Anharmonic zero-point energy of MgBr₂

In dimensionless normal coordinates q ∈ ℝ⁴, without rotational and Coriolis terms, model MgBr₂ by H = Σωᵢ(pᵢ² + qᵢ²)/2 + V₃ + V₄ + 0.015Σqᵢ⁶, with pᵢ = −i∂ᵢ. In cm⁻¹, ω₁ = 522 (Mg–Br stretch), ω₂ = 195 (Mg–Br stretch), ω₃ = 95 (bend) and ω₄ = 95 (bend), and

V₃ = −34q₁²q₂ − 4.7q₂³ + 19(q₂q₃² + q₂q₄²),
V₄ = 0.89q₁⁴ + 1.9q₁²q₂² − 4.6(q₁²q₃² + q₁²q₄²) + 0.14q₂⁴ − 1.7(q₂²q₃² + q₂²q₄²) + 0.88(q₃⁴ + q₄⁴) + 1.8q₃²q₄².

These are the leading terms, rounded, of a fit to B3LYP/def2-TZVPP gradients, and the sextic wall is added by hand. Bound the lowest eigenvalue E. All claims are about this model, not about experiment.

Bounds, including any figure marked "at least", are rounded outwards (lower ones down, upper ones up), and the threshold for t is rounded up. Widths and percentages come from the printed numbers.

The wall is needed. Without it, the potential along q = t(0, −1, 1, 0) is 145t² − 14.3t³ − 0.68t⁴, negative beyond t = 7.48, so a wave packet moved out there has arbitrarily low energy.

The harmonic ground state has energy 453.5, plus ¾(0.89 + 0.14 + 1.76) + ¼(1.9 − 9.2 − 3.4 + 1.8) = −0.1325 from V₄ and 0.1125 from the wall. So E ≤ 453.48. At second order, V₃'s mean slopes lower this by 5.05²/390 = 0.0654, and its three-quantum states by 0.7304 (0.2344 from q₂q₃²). The result, 452.6842, is no bound.

For polynomials Wᵢ(q), ‖(∂ᵢ + Wᵢ)ψ‖² ≥ 0 says that pᵢ² ≥ ∂ᵢWᵢ − Wᵢ². So E ≥ L if the potential plus Σωᵢ(∂ᵢWᵢ − Wᵢ²)/2 − L is a sum of squares. A semidefinite program finds W and Gram matrices of sizes 10, 6, 6, 2, 6, 2, 2 and 1, which are then made exact and checked. The slack is the distance from L to the best upper bound, 452.6703, relative to the 0.810 by which the harmonic state lies above that.

terms in Wᵢ | coefficients | L | slack | time
linear | 5 | 284.1 | 20800% | 100 ms
linear, and qᵢ², qᵢ³ | 10 | 413.4 | 4850% | 100 ms
any quadratic (without qᵢ³) | 12 | 352.6 | 12400% | 200 ms
cubic in qᵢ and one other mode | 28 | 452.586 | 10% | 100 ms
any cubic | 28 | 452.586 | 10% | 100 ms

Ritz's method gives E ≤ 453.411 with up to 2 quanta (15 states), 452.6741 with up to 4 quanta (70 states), 452.6706 with up to 6 quanta (210 states) and 452.6703 with up to 14 quanta (3060 states).

The last certificate's largest terms are

W₁ ≈ 0.9989q₁ − 0.0543q₁q₂ − 0.0053q₁q₃² − 0.0053q₁q₄² + 0.0016q₁³
W₂ ≈ 0.9992q₂ + 0.0465q₃² + 0.0465q₄² − 0.0461 − 0.0285q₁²
W₃ ≈ 0.9964q₃ + 0.1043q₂q₃ − 0.0169q₁²q₃ + 0.0074q₃³ + 0.0071q₃q₄²
W₄ ≈ 0.9964q₄ + 0.1043q₂q₄ − 0.0169q₁²q₄ + 0.0074q₄³ + 0.0071q₃²q₄

To first order, 19q₂q₃² calls for 2·19/385 = 0.099 as the coefficient of q₂q₃ in W₃; the optimum has 0.10. The dual program is a relaxation: it minimizes the energy over moments of q that obey just these inequalities. The next table gives the fall in L when one Wᵢ alone is kept linear, and uncertified moments for linear W / cubic W / the best Ritz state.

mode | loss | ⟨q⟩ | ⟨q²⟩ | ⟨q⁴⟩
1 (522) | 60 | 0 | 0.713 / 0.503 / 0.503 | 60.23 / 0.73 / 0.76
2 (195) | 30 | −0.040 / 0.026 / 0.026 | 0.974 / 0.508 / 0.508 | 35.51 / 0.78 / 0.77
3 (95) | 0.60 | 0 | 0.934 / 0.501 / 0.501 | 38.69 / 0.76 / 0.75
4 (95) | 0.60 | 0 | 0.934 / 0.501 / 0.501 | 38.69 / 0.76 / 0.75

Of the first row's slack, the second row (one-mode terms) removes 77%, and the fourth (those and pairs of modes) 99.950%. For this model of MgBr₂, 452.586 ≤ E ≤ 452.6703, a width of 0.019% of E. The harmonic value 453.5 is too high by at least 0.82, and the second-order one is too high by at least 0.013. With the wall raised from 0.015, the same methods give [452.74, 452.90] (width 0.16) at 0.045 and [453.22, 453.68] (width 0.46) at 0.15.

Gaps and ratios use the printed bounds unless stated. Intermediate decimals and uncertified values are each rounded from full precision. The final lower bound is the row 'any cubic', and needs its whole certificate, not just the terms printed.